Three lower bounds compared for a sextic potential on the line

(a) A particle on the line has H = −d²/dx² + V with V = x⁶ + 4x⁴ + x²/4 (ħ²/2m = 1). E₀ is its lowest energy. Bound E₀ by a solvable potential, by a factorization and by Temple's inequality.
(b) As in (a), with V = x⁶ + 4x⁴ + x².

Bounds are rounded outwards (lower ones down, upper ones up). Gaps, percentages and ratios of misses come from the rounded numbers as printed.

(a) The ground state has no node, so work among even states. By symmetry all formulas are written for x > 0.

The harmonic potential V₀ = 9x²/4 has levels eₙ = (3/2)(4n + 1). Since
  V − V₀ + 1/4 = x⁶ + 4x⁴ − 2x² + 1/4 = 4(x² − 1/4)² + x⁶ ≥ 0
min–max gives E₀ ≥ 3/2 − 1/4 = 5/4.

For real W(x), integrating ‖ψ′ + Wψ‖² by parts gives H = A†A + U, with A = d/dx + W and U = V + W′ − W² (W(0) = 0 leaves no boundary term). As A†A ≥ 0, E₀ ≥ inf U, and a number lies under U if the difference can be written with no negative term. With W = bx³ + ax, U = (1 − b²)x⁶ + (4 − 2ab)x⁴ + (−a² + 3b + 1/4)x² + a, and inf U is largest near a = 1.84 and b = 1.00. For W = x³ + 11x/6,
  W′ = 3x² + 11/6 and W² = x⁶ + 11x⁴/3 + 121x²/36
  U = x⁴/3 − x²/9 + 11/6
  U − 197/108 = x⁴/3 − x²/9 + 1/108 = (1/3)(x² − 1/6)² ≥ 0
so E₀ ≥ 197/108 > 1.824.

Let E₁ be the next level in this sector. The harmonic potential V₀ = 9x² has levels eₙ = 3(4n + 1). Since
  V − V₀ + 4 = x⁶ + 4x⁴ − 35x²/4 + 4 = x²(x² − 1)² + 6(x² − 13/16)² + 5/128 ≥ 0
min–max gives E₁ ≥ 15 − 4 = 11. If E₁ ≥ ρ, then (H − E₀)(H − ρ) ≥ 0, so a state of mean energy η < ρ and variance σ² gives Temple's bounds η − σ²/(ρ − η) ≤ E₀ ≤ η.

For ψ = φ = e^(−3x²/2), (H − 3)ψ = (x⁶ + 4x⁴ − 35x²/4)φ. Averaging over the normalized φ², ⟨xⁿ⁺²⟩/⟨xⁿ⟩ = (n + 1)/6, so ⟨x²⟩ = 1/6, ⟨x⁴⟩ = 1/12, ⟨x⁶⟩ = 5/72, ⟨x⁸⟩ = 35/432, ⟨x¹⁰⟩ = 35/288 and ⟨x¹²⟩ = 385/1728. Then
  (ψ, (H − 3)ψ) = ⟨x⁶ + 4x⁴ − 35x²/4⟩ = 5/72 + 1/3 − 35/24 = −19/18
  ‖(H − 3)ψ‖² = ⟨x¹² + 8x¹⁰ − 3x⁸/2 − 70x⁶ + 1225x⁴/16⟩ = 385/1728 + 35/36 − 35/288 − 175/36 + 1225/192 = 70/27
so η = 3 − 19/18 = 35/18 and σ² = 70/27 − (19/18)² = 479/324. Thus E₀ ≥ 35/18 − (479/324)/(11 − 35/18) = 871/489 > 1.781.

So 1.824 ≤ E₀ ≤ 1.945, a gap of 6.5% of the zero-point energy. Numerically (uncertified) E₀ ≈ 1.8487. On the same scale the lower bounds 1.250, 1.824 and 1.781 miss it by 32%, 1.3% and 3.7%, and the upper by 5.2%. Here the factorization comes 0.0677/0.0247 ≈ 2.7 times closer than Temple's inequality.

(b) The harmonic potential V₀ = 4x² has levels eₙ = 2(4n + 1). Since
  V − V₀ + 14/27 = x⁶ + 4x⁴ − 3x² + 14/27 = (x² − 1/3)²(x² + 14/3) ≥ 0
min–max gives E₀ ≥ 2 − 14/27 = 40/27.

With W = bx³ + ax, U = (1 − b²)x⁶ + (4 − 2ab)x⁴ + (−a² + 3b + 1)x² + a, and inf U is largest near a = 2.00 and b = 1.00. For W = x³ + 2x,
  W′ = 3x² + 2 and W² = x⁶ + 4x⁴ + 4x²
  U = 2
so E₀ ≥ 2.

The harmonic potential V₀ = 9x² has levels eₙ = 3(4n + 1). Since
  V − V₀ + 4 = x⁶ + 4x⁴ − 8x² + 4 = 4(x² − 1)² + x⁶ ≥ 0
min–max gives E₁ ≥ 15 − 4 = 11.

For ψ = φ = e^(−3x²/2), (H − 3)ψ = (x⁶ + 4x⁴ − 8x²)φ. Averaging over the normalized φ², ⟨xⁿ⁺²⟩/⟨xⁿ⟩ = (n + 1)/6, so ⟨x²⟩ = 1/6, ⟨x⁴⟩ = 1/12, ⟨x⁶⟩ = 5/72, ⟨x¹⁰⟩ = 35/288 and ⟨x¹²⟩ = 385/1728. Then
  (ψ, (H − 3)ψ) = ⟨x⁶ + 4x⁴ − 8x²⟩ = 5/72 + 1/3 − 4/3 = −67/72
  ‖(H − 3)ψ‖² = ⟨x¹² + 8x¹⁰ − 64x⁶ + 64x⁴⟩ = 385/1728 + 35/36 − 40/9 + 16/3 = 3601/1728
so η = 3 − 67/72 = 149/72 and σ² = 3601/1728 − (67/72)² = 3157/2592. Thus E₀ ≥ 149/72 − (3157/2592)/(11 − 149/72) = 29831/15432 > 1.933.

So 2.000 ≤ E₀ ≤ 2.070, a gap of 3.5% of the zero-point energy. Numerically (uncertified) E₀ ≈ 2.0000. On the same scale the lower bounds 1.481, 2.000 and 1.933 miss it by 26%, under 0.01% and 3.4%, and the upper by 3.5%.